The second electron miniband of a CdZnSe/ZnSe superlattice with six layers in 15.2 nm

At zero in-plane momentum, an electron's envelope u(z) has H = −(d/dz) p (d/dz) + V, with p = (38.1/m) meV nm² for a relative mass m. These model layers repeat without end:

layer | material | d (nm) | V (meV) | m
1 | ZnSe | 1.5 | 250 | 0.16
2 | Cd0.3Zn0.7Se | 3 | 0 | 0.14
3 | ZnSe | 1.2 | 250 | 0.16
4 | Cd0.3Zn0.7Se | 3 | 0 | 0.14
5 | ZnSe | 2.5 | 250 | 0.16
6 | Cd0.3Zn0.7Se | 4 | 0 | 0.14

Enclose miniband 2 for all Bloch vectors, in meV.

All bounds are rounded outwards (lower ones down, upper ones up). Widths, gaps and percentages come from the printed bounds.

A free (Neumann) cut lets u jump, so it can only lower the levels. A hard (Dirichlet) one forces u = 0, and can only raise them. Neither leaves any dependence on the Bloch vector. Cutting all six interfaces leaves boxes with levels V + p(jπ/d)², from j = 0 if free and j = 1 if hard. Here p ≈ 238.13, 272.14, 238.13, 272.14, 238.13, 272.14 and pπ²/d² ≈ 1045, 298.4, 1632, 298.4, 376.0, 167.9. Rounded outwards, the free levels start 0, 0, 0 and the hard ones 168, 299, 299.

Cutting through the middles of layers 1, 3 and 5 leaves three wells.

between layers | lowest free levels ≥ | lowest hard levels ≤
1 and 3 | 61.9, 275.0 | 143.5
3 and 5 | 68.8 | 128.3, 503.6
5 and 1 | 53.8, 206.2 | 83.2, 329.8

Sorted, these put miniband 2 in [61.9, 128.3] and miniband 3 above 68.8, which doesn't separate them.

Each level is certified by a count. A layer's solution with end values u and w gives ⟨H − E⟩ = a(u² + w²) − 2buw, where q = √(|E − V|/p), a = pq cot qd and b = pq/sin qd (hyperbolic if E < V). Adding these forms gives an exact Schur complement, a cyclic matrix in which neighbouring interfaces couple by −b (the last by +b if u is antiperiodic). So the levels below E number Σ ⌊qd/π⌋, over layers with E > V, plus that matrix's negative pivots (Wittrick–Williams).

By Floquet theory the bottom of miniband 2 is the second antiperiodic level. At E = 75.1, with p and q unrounded in the later columns:

layer | E − V | q | qd | a | b
1 | −174.9 | 0.8570 | 1.286 | 237.867 | 122.199
2 | 75.1 | 0.5253 | 1.576 | −0.737 | 142.963
3 | −174.9 | 0.8570 | 1.028 | 263.914 | 167.340
4 | 75.1 | 0.5253 | 1.576 | −0.737 | 142.963
5 | −174.9 | 0.8570 | 2.143 | 209.778 | 48.568
6 | 75.1 | 0.5253 | 2.101 | −83.854 | 165.739

From the interface before layer 1, the diagonal is 154.013, 237.130, 263.177, 263.177, 209.041, 125.924 and the corner entry 165.739. These rounded entries have pivots 154, 140, 117, 24.6, −622, 0.80, of the same signs as the exact ones, so the count is 0 + 1 = 1 and the bottom is above 75.1.

The top of miniband 2 is the second periodic level. At E = 82.9:

layer | E − V | q | qd | a | b
1 | −167.1 | 0.8377 | 1.257 | 234.65 | 123.57
2 | 82.9 | 0.5519 | 1.656 | −12.79 | 150.75
3 | −167.1 | 0.8377 | 1.005 | 261.17 | 168.58
4 | 82.9 | 0.5519 | 1.656 | −12.79 | 150.75
5 | −167.1 | 0.8377 | 2.094 | 205.62 | 49.89
6 | 82.9 | 0.5519 | 2.208 | −111.11 | 186.83

From the interface before layer 1, the diagonal is 123.54, 221.86, 248.38, 248.38, 192.83, 94.51 and the corner entry −186.83. These rounded entries have pivots 124, 98.3, 17.1, −1414, 209, −1.7, of the same signs as the exact ones, so the count is 0 + 2 = 2 and the top is below 82.9.

Bisecting on the same count gives the levels for each choice of cut:

cut at | bottom ≥ | top ≤ | excess over the last row's width | time
every interface | 0 | 299 | 3758% | –
every barrier | 61.9 | 128.3 | 757% | 0.3 s
middle of layer 1 only | 67.0 | 83.0 | 106% | 77 ms on average
middle of layer 2 only | 67.7 | 93.4 | 232% | –
middle of layer 3 only | 73.5 | 114.6 | 430% | –
middle of layer 4 only | 72.7 | 97.5 | 220% | –
middle of layer 5 only | 74.47 | 82.91 | 8.9% | –
middle of layer 6 only | 65.5 | 113.8 | 523% | –
no cut | 75.11 | 82.86 | – | 62 ms

The free cut in layer 1 loses about 8.1 at the bottom. Adding γu² just after it and subtracting γu² just before it changes nothing in the uncut crystal, but makes the bound 74.54 at γ = 300, 75.11 at γ = 600 and 74.78 at γ = 1200 meV nm. These γ are chosen from the uncut crystal's edge state, as about half, once and twice its p(du/dz)/u ≈ 602 there.

With no cut, the bottom is also at most 75.12 and the top at least 82.85, so the width lies in [7.73, 7.75]. Miniband 1 ends in [62.25, 62.26], so the gap below lies in [12.85, 12.87]. Miniband 3 starts in [114.90, 114.91], so the gap above lies in [32.04, 32.06].